Bounds on the energy as C–Mg changes: methylmagnesium chloride, in 6-31G

Methylmagnesium chloride (CH₃ClMg, SMILES C[Mg]Cl). Its nuclei are fixed at these points, in Å:
C −0.349 2.296 0
Mg 0.593 0.426 0
Cl −0.2 −1.572 0
H4 −0.981 2.352 −0.884
H5 −0.981 2.352 0.884
H6 0.335 3.138 0
We keep 16 electrons in 30 localized RHF/6-31G orbitals, and freeze 22 core electrons. They are 8 filled, 7 empty valence and 15 outer. We vary C–Mg, and find the orbitals anew at each point.

At each point H is the Hamiltonian in those orbitals, defined by its integrals rounded to doubles, and E₀ is its lowest singlet energy, in this finite basis and not the continuum. Energies are in millihartree, measured from −698.71628 hartree. Hartree–Fock means the solution that our iterations reach, which need not be the lowest. Bounds are proved, rounding errors included, and other numbers are only computed. The bounds are rounded outwards, and the windows between them come from the printed numbers. A solve can stop short of its optimum, usually by under 0.1 millihartree, so two solves of the same program can differ slightly.

A lower bound L comes from a semidefinite program that writes H − L as a sum of squares, plus terms that vanish at this electron number and spin. The P, Q and G conditions supply the squares O†O in which O is a sum of terms a_p a_q (P), of terms a†_p a†_q (Q), or of terms a†_p a_q and a constant (G). The T2′ condition supplies (C + u)†(C + u) + (C + v)(C + v)†, whose three-body parts cancel. Here C is a sum of cubic terms a†_p a_q a_r, and u and v are sums of single annihilators. The T1 condition supplies C†C + CC† with C a sum of terms a_p a_q a_r. For a singlet, T1 and T2′ each split by the spin of C, into a doublet and a quartet part. The quartet part of T2′ has no u or v, so it is plain T2. The dual program minimizes the energy over one- and two-electron density matrices that give the vanishing terms a zero mean and no allowed square a negative one. No real state need have these relaxed density matrices. A square's mean is a quadratic form in its coefficients, so each condition says that this form's matrix has no negative eigenvalue. To write it, we normal-order the terms with respect to Hartree–Fock, and count distinct products of spin-orbital operators as orthonormal.

In the tables of lower bounds, each row adds its own conditions to P, Q and G. T2′ there means its doublet part. Some rows restrict the index triples pqr of C, but not u and v. Occupied means filled in Hartree–Fock, and outer orbitals are the empty ones beyond the valence shells. Before the bound comes the lowest eigenvalue of the added matrix at the relaxed density matrices of P, Q and G (in the last row, of T1 and the T2 quartet at those of T2′), in thousandths. A negative eigenvalue is a violation, and any above −0.05 is shown as 0. The charge is the net charge of Mg and Cl, from intrinsic atomic orbitals (built on a minimal ANO-RCC basis, with the valence p shell on Mg), with each outer orbital counted on its own atom.

Upper bounds come from selected-CI trial states of up to about a million determinants. For each state we try two or more choices of orbitals and starting point, suggested by a rough solve with the whole T2′ doublet, and keep the most promising. The number in brackets after each upper bound is the state's second-order perturbation correction, which estimates how far the bound is from the truth, unless the search has missed a lower state. Where a second-order correction has too many terms to sum, we estimate it from a random sample of them. After the rough solve, each solve starts near the trial state's density matrices or from an earlier solution, so a relaxed value that hardly affects the lower bound can stay too close to the trial state's.

To gauge the correlation, we look at some of the strongest pair excitations, which move both electrons of a filled orbital i to an empty one a. Each couples to Hartree–Fock by K = (ia|ia) and lies Δ above it, so mixing in that one alone changes the energy by Δ/2 − √(Δ²/4 + K²). We also test some standard approximations, for the same H, against the bounds, and round them towards the bounds. The Hartree–Fock and coupled-cluster equations have several solutions, and we give the ones that our iterations reach. Our Hartree–Fock solution need not be the lowest, and the approximations' errors depend on it. A leading U means that the method starts from unrestricted Hartree–Fock. Such a method mixes spins, so it may describe a lower state of another spin. We seek an unrestricted Hartree–Fock solution from ten random starts, go on with the most promising, and give it wherever it converges to more than 0.1 below the restricted one. We discard a search that doesn't converge, even if it has already gone far lower.

At 2.09 Å.
Hartree–Fock gives 0.0.
Pair excitations: σ(C–H5) → σ*(C–H5) has K = 156 and Δ = 1716, which give −14.1; σ(C–Mg) → σ*(C–Mg) has K = 91 and Δ = 807, which give −10.1.
Approximations: MP2 −151.5, CCSD −174.8, CCSD(T) −178.4.
The trial state has the natural occupations …, 1.97, 1.95, 0.05, 0.02, … and the charge 0.24, and gives E₀ ≤ −177.3 (−1.7).
conditions | T2′ triples | lowest eigenvalue | E₀ ≥ | window | relaxed charge
P, Q and G alone | 0 | – | −221.4 | 44.1 | 0.21
T1 | – | −9.3 | −208.4 | 31.1 | 0.22
T2 quartet | – | −8.5 | −203.7 | 26.4 | 0.22
T2′ with p empty and q and r occupied, or the reverse | 5280 | −16.5 | −202.6 | 25.3 | 0.21
T2′ with p occupied | 7200 | −25.9 | −202.1 | 24.8 | 0.21
T2′ with at most one outer index | 13500 | −27.3 | −185.1 | 7.8 | 0.24
T2′ in full | 27000 | −30.0 | −180.2 | 2.9 | 0.24
T2′, T1 and the T2 quartet | – | 0 | −180.2 | 2.9 | 0.24
Too high: MP2 by at least 25.8 and CCSD by at least 2.5. Between the bounds or within 0.1 of them: CCSD(T).

At 2.45 Å, where the nuclei that differ from the full geometry above are at Mg 0.753 0.108 0; Cl −0.04 −1.891 0.
Hartree–Fock gives 17.3.
Pair excitations: σ(C–Mg) → σ*(C–Mg) has K = 103 and Δ = 636, which give −16.3; σ(C–H6) → σ*(C–H6) has K = 157 and Δ = 1713, which give −14.3.
Approximations: MP2 −137.7, CCSD −162.7, CCSD(T) −166.9.
The trial state has the natural occupations …, 1.97, 1.92, 0.08, 0.02, … and the charge 0.15, and gives E₀ ≤ −165.9 (−1.6).
conditions | T2′ triples | lowest eigenvalue | E₀ ≥ | window | relaxed charge
P, Q and G alone | 0 | – | −210.1 | 44.2 | 0.12
T1 | – | −9.7 | −197.0 | 31.1 | 0.13
T2 quartet | – | −8.7 | −192.3 | 26.4 | 0.13
T2′ with p empty and q and r occupied, or the reverse | 5280 | −16.6 | −192.5 | 26.6 | 0.12
T2′ with p occupied | 7200 | −27.5 | −191.7 | 25.8 | 0.12
T2′ with at most one outer index | 13500 | −29.1 | −174.0 | 8.1 | 0.14
T2′ in full | 27000 | −31.9 | −168.8 | 2.9 | 0.14
T2′, T1 and the T2 quartet | – | 0 | −168.8 | 2.9 | 0.14
Too high: MP2 by at least 28.2 and CCSD by at least 3.2. Between the bounds or within 0.1 of them: CCSD(T).

At 2.90 Å, where the nuclei that differ from the full geometry above are at Mg 0.956 −0.294 0; Cl 0.163 −2.293 0.
Hartree–Fock gives 57.3, and unrestricted 41.5 with ⟨S²⟩ = 0.66.
Pair excitations: σ(C–Mg) → σ*(C–Mg) has K = 113 and Δ = 436, which give −27.5; σ(C–H4) → σ*(C–H4) has K = 157 and Δ = 1704, which give −14.3.
Approximations: MP2 −104.0, CCSD −132.8, CCSD(T) −138.2, UMP2 −92.3, UCCSD −132.1, UCCSD(T) −136.9.
The trial state has the natural occupations …, 1.97, 1.83, 0.16, 0.02, … and the charge 0.06, and gives E₀ ≤ −137.4 (−1.7).
conditions | T2′ triples | lowest eigenvalue | E₀ ≥ | window | relaxed charge
P, Q and G alone | 0 | – | −181.8 | 44.4 | 0.05
T1 | – | −9.6 | −168.8 | 31.4 | 0.04
T2 quartet | – | −8.8 | −164.1 | 26.7 | 0.04
T2′ with p empty and q and r occupied, or the reverse | 5280 | −16.0 | −166.4 | 29.0 | 0.04
T2′ with p occupied | 7200 | −28.1 | −164.6 | 27.2 | 0.05
T2′ with at most one outer index | 13500 | −29.9 | −145.8 | 8.4 | 0.05
T2′ in full | 27000 | −32.6 | −140.4 | 3.0 | 0.05
T2′, T1 and the T2 quartet | – | −0.1 | −140.4 | 3.0 | 0.05
Too high: MP2 by at least 33.4, CCSD by at least 4.6, UMP2 by at least 45.1, UCCSD by at least 5.3 and UCCSD(T) by at least 0.5. Between the bounds or within 0.1 of them: CCSD(T).

At 3.45 Å, where the nuclei that differ from the full geometry above are at Mg 1.203 −0.785 0; Cl 0.411 −2.783 0.
Hartree–Fock gives 103.8, and unrestricted 52.6 with ⟨S²⟩ = 0.90.
Pair excitations: σ(C–Mg) → σ*(C–Mg) has K = 121 and Δ = 277, which give −45.4; σ(C–H4) → σ*(C–H4) has K = 157 and Δ = 1704, which give −14.3.
Approximations: MP2 −67.4, CCSD −103.9, CCSD(T) −112.0, UMP2 −73.6, UCCSD −104.2, UCCSD(T) −108.7.
The trial state has the natural occupations …, 1.97, 1.63, 0.36, 0.02, … and the charge 0.00, and gives E₀ ≤ −111.2 (−1.4).
conditions | T2′ triples | lowest eigenvalue | E₀ ≥ | window | relaxed charge
P, Q and G alone | 0 | – | −155.2 | 44.0 | 0.01
T1 | – | −9.1 | −142.4 | 31.2 | 0.00
T2 quartet | – | −8.4 | −137.9 | 26.7 | 0.00
T2′ with p empty and q and r occupied, or the reverse | 5280 | −14.5 | −142.7 | 31.5 | 0.00
T2′ with p occupied | 7200 | −25.3 | −139.8 | 28.6 | 0.00
T2′ with at most one outer index | 13500 | −27.3 | −119.6 | 8.4 | 0.00
T2′ in full | 27000 | −29.8 | −114.1 | 2.9 | 0.00
T2′, T1 and the T2 quartet | – | −0.1 | −114.1 | 2.9 | 0.00
Too high: MP2 by at least 43.8, CCSD by at least 7.3, UMP2 by at least 37.6, UCCSD by at least 7.0 and UCCSD(T) by at least 2.5. Between the bounds or within 0.1 of them: CCSD(T).

At 4.15 Å, where the nuclei that differ from the full geometry above are at Mg 1.518 −1.411 0; Cl 0.725 −3.409 0.
Hartree–Fock gives 149.4, and unrestricted 56.6 with ⟨S²⟩ = 0.99.
Pair excitations: σ(C–Mg) → σ*(C–Mg) has K = 130 and Δ = 169, which give −70.5; σ(C–H4) → σ*(C–H4) has K = 157 and Δ = 1703, which give −14.4.
Approximations: MP2 −38.7, CCSD −86.1, CCSD(T) −99.8, UMP2 −67.3, UCCSD −93.1, UCCSD(T) −95.6.
The trial state has the natural occupations …, 1.97, 1.34, 0.65, 0.02, … and the charge −0.01, and gives E₀ ≤ −97.1 (−1.3).
conditions | T2′ triples | lowest eigenvalue | E₀ ≥ | window | relaxed charge
P, Q and G alone | 0 | – | −139.6 | 42.5 | 0.00
T1 | – | −8.7 | −127.3 | 30.2 | 0.00
T2 quartet | – | −11.9 | −123.0 | 25.9 | −0.01
T2′ with p empty and q and r occupied, or the reverse | 5280 | −13.3 | −130.0 | 32.9 | 0.00
T2′ with p occupied | 7200 | −21.3 | −125.8 | 28.7 | −0.01
T2′ with at most one outer index | 13500 | −24.6 | −105.0 | 7.9 | −0.01
T2′ in full | 27000 | −27.2 | −99.8 | 2.7 | −0.01
T2′, T1 and the T2 quartet | – | −0.1 | −99.8 | 2.7 | −0.01
Too high: MP2 by at least 58.4, CCSD by at least 11.0, UMP2 by at least 29.8, UCCSD by at least 4.0 and UCCSD(T) by at least 1.5. Between the bounds or within 0.1 of them: CCSD(T).

At 5.05 Å, where the nuclei that differ from the full geometry above are at Mg 1.923 −2.214 0; Cl 1.13 −4.213 0.
Hartree–Fock gives 188.7, and unrestricted 57.9 with ⟨S²⟩ = 1.01.
Pair excitations: σ(C–Mg) → σ*(C–Mg) has K = 143 and Δ = 106, which give −99.5; σ(C–H5) → σ*(C–H5) has K = 156 and Δ = 1702, which give −14.2.
Approximations: MP2 −29.9, CCSD −79.5, CCSD(T) −100.0, UMP2 −65.4, UCCSD −90.8, UCCSD(T) −93.0.
The trial state has the natural occupations …, 1.97, 1.13, 0.87, 0.02, … and the charge 0.00, and gives E₀ ≤ −93.2 (−0.67).
conditions | T2′ triples | lowest eigenvalue | E₀ ≥ | window | relaxed charge
P, Q and G alone | 0 | – | −134.1 | 40.9 | 0.01
T1 | – | −8.5 | −121.8 | 28.6 | 0.01
T2 quartet | – | −15.3 | −117.7 | 24.5 | 0.00
T2′ with p empty and q and r occupied, or the reverse | 5280 | −12.7 | −126.1 | 32.9 | 0.00
T2′ with p occupied | 7200 | −20.3 | −121.1 | 27.9 | 0.00
T2′ with at most one outer index | 13500 | −24.9 | −100.1 | 6.9 | 0.00
T2′ in full | 27000 | −27.2 | −95.2 | 2.0 | 0.00
T2′, T1 and the T2 quartet | – | −0.1 | −95.2 | 2.0 | 0.00
Too low: CCSD(T) by at least 4.8. Too high: MP2 by at least 63.3, CCSD by at least 13.7, UMP2 by at least 27.8, UCCSD by at least 2.4 and UCCSD(T) by at least 0.2.

The best bounds put the energy relative to 2.09 Å in these intervals.
point | at least | at most
2.45 Å | 8.5 | 14.3
2.90 Å | 36.9 | 42.8
3.45 Å | 63.2 | 69.0
4.15 Å | 77.5 | 83.1
5.05 Å | 82.1 | 87.0
They prove that 2.09 Å is the lowest of these points.